Rabi-coupled bosons on the stacked triangular lattice at filling 1/2

Each site of the infinite stacked triangular lattice (triangular layers directly above one another) holds any number of bosons a and b, with n = n_a + n_b. A site has 6 in-plane bonds and 2 interlayer bonds.
H = −Σ_in-plane K_ij − ½ Σ_interlayer K_ij + Σ u_i, with K_ij = a_i†a_j + b_i†b_j + h.c. and u = 5n_a(n_a − 1) + 5n_b(n_b − 1) − 2(a†b + b†a).
Bound e, the lowest energy per site at mean density ⟨n⟩ = 1/2.

Bounds and percentage ranges are rounded outwards (lower ends down, upper ends up). Gaps and other percentages come from the printed numbers.

Anderson's bound writes H as a sum of overlapping cluster Hamiltonians h, each at least its lowest level. A chemical potential handles the density: replacing u by v = u + 7.4n shifts e by 3.7. Each h conserves N = Σ n, so small N can be diagonalized (levels at or near the minimum are rounded down, to certified floors). For the tail of large N, h is bounded by a sum of one-site floors, since ±K_ij ≤ n_i + n_j, and minimizing over the composition, with a†b + b†a ≤ n, gives u ≥ (5/2)n² − 7n.
An in-plane bond has h = −K₁₂ + (1/7)(v₁ + v₂). On |b, b⟩, |a, b⟩, |a, a⟩, |b², 0⟩, |ab, 0⟩, |a², 0⟩ (symmetrized) it is [74/35, −(2/7)√2, 0, −2, 0, 0; −(2/7)√2, 74/35, −(2/7)√2, 0, −2, 0; 0, −(2/7)√2, 74/35, 0, 0, −2; −2, 0, 0, 124/35, −(2/7)√2, 0; 0, −2, 0, −(2/7)√2, 74/35, −(2/7)√2; 0, 0, −2, 0, −(2/7)√2, 124/35]. For N = 0…4 the lowest levels are 0, −0.2286, −0.228, 0.083, 0.699. For whole n the floor is (5/14)n² − (33/35)n ≥ 0.7n − 13/7 on each end, so h ≥ 0.7N − 26/7, which is at least −0.2143 from N = 5 on.
An interlayer bond has 1/2 times the h of an in-plane bond.
So e ≥ −3.7 + 3 × (−0.2286) − 0.1143 ≥ −4.501.

Trial states bound e from above. The best Gutzwiller product of one-site states that was found has probabilities P(0), P(1), … ≈ 0.576, 0.353, 0.066, 0.005, <0.001, … with |⟨a⟩| = 0.49 and |⟨b⟩| = 0.49. From its unrounded amplitudes, on-site energy −0.709 and hopping −3.382 give e ≤ −4.091. Products of clusters of 2 sites, holding 1/6 of the in-plane bonds, give −4.093. Those of 3 sites, holding 1/3 of the in-plane bonds, give −4.095.

In the table, a cluster's bonds first have equal weights within a class, each with its share of its ends. Then each u, n and bond gets its own weight. The chemical potential is optimized for every entry. Sectors up to the listed N (lower for a row's smaller clusters) are certified one by one, on symmetric states, which hold the lowest level by Perron–Frobenius. Gaps from the reweighted bounds to −4.095 are relative to T = 3.38, the size of the hopping energy in the cluster product.
clusters | sites | N ≤ | states in the largest sector | e ≥ (equal) | e ≥ (reweighted) | gap | seconds
bonds | 2, 2 | 18 | 670 | −4.501 | −4.501 | 12% | 0.9
pairs of adjacent bonds of one class | 3, 3 | 8 | 671 | −4.323 | −4.322 | 6.7% | 0.5
triangles + interlayer bonds | 3, 2 | 8 | 242 | −4.345 | −4.324 | 6.8% | 0.3
two triangles on one bond + interlayer bonds | 4, 2 | 10 | 5408 | −4.326 | −4.304 | 6.2% | 1

Once averaged over the lattice's symmetries, a state has the same ⟨n⟩, ⟨u⟩ and ⟨K⟩ throughout each class, and reweighting exploits that. The optimum of the equally weighted two triangles on one bond + interlayer bonds has these uncertified averages:
part | averages | its best share of the class's u or K
α: 2 sites of degree 2 | ⟨n⟩ = 0.50, ⟨u⟩ = −0.85 | 0.30
β: 2 sites of degree 3 | ⟨n⟩ = 0.50, ⟨u⟩ = −0.84 | 0.70
4 in-plane bonds α–β | ⟨K⟩ = 0.99 | 0.71
1 in-plane bond β–β | ⟨K⟩ = 0.99 | 0.29
γ: 2 sites of degree 1 | ⟨n⟩ = 0.50, ⟨u⟩ = −1.00 | <0.01
1 interlayer bond γ–γ | ⟨K⟩ = 1.00 | 1.00
After reweighting, ⟨u⟩ = −1.00 to −0.85 on sites, ⟨K⟩ = 0.98 to 0.99 on in-plane bonds and ⟨K⟩ = 1.00 on interlayer bonds. Leaving the weights of n, of u or of the bonds unoptimized gives −4.309, −4.326 or −4.304. With all weights free, also making equivalent sites agree on every P(n) up to n = 4 gives −4.303. Thus −4.303 ≤ e ≤ −4.095, and the Gutzwiller bound is too high by 0.11% to 6.3% of T.

With the hopping scaled by s, using reweighted two triangles on one bond + interlayer bonds:
s | e ≥ | Gutzwiller e ≤
1/4 | −1.754 | −1.637
1/2 | −2.589 | −2.426
3/4 | −3.442 | −3.251
5/4 | −5.169 | −4.940
3/2 | −6.037 | −5.796
2 | −7.777 | −7.516
As e is concave in s, the true hopping energy at s = 1 is at least (−7.777 + 4.095)/1 = −3.682 and at most (−4.095 + 1.754)/0.75 < −3.121.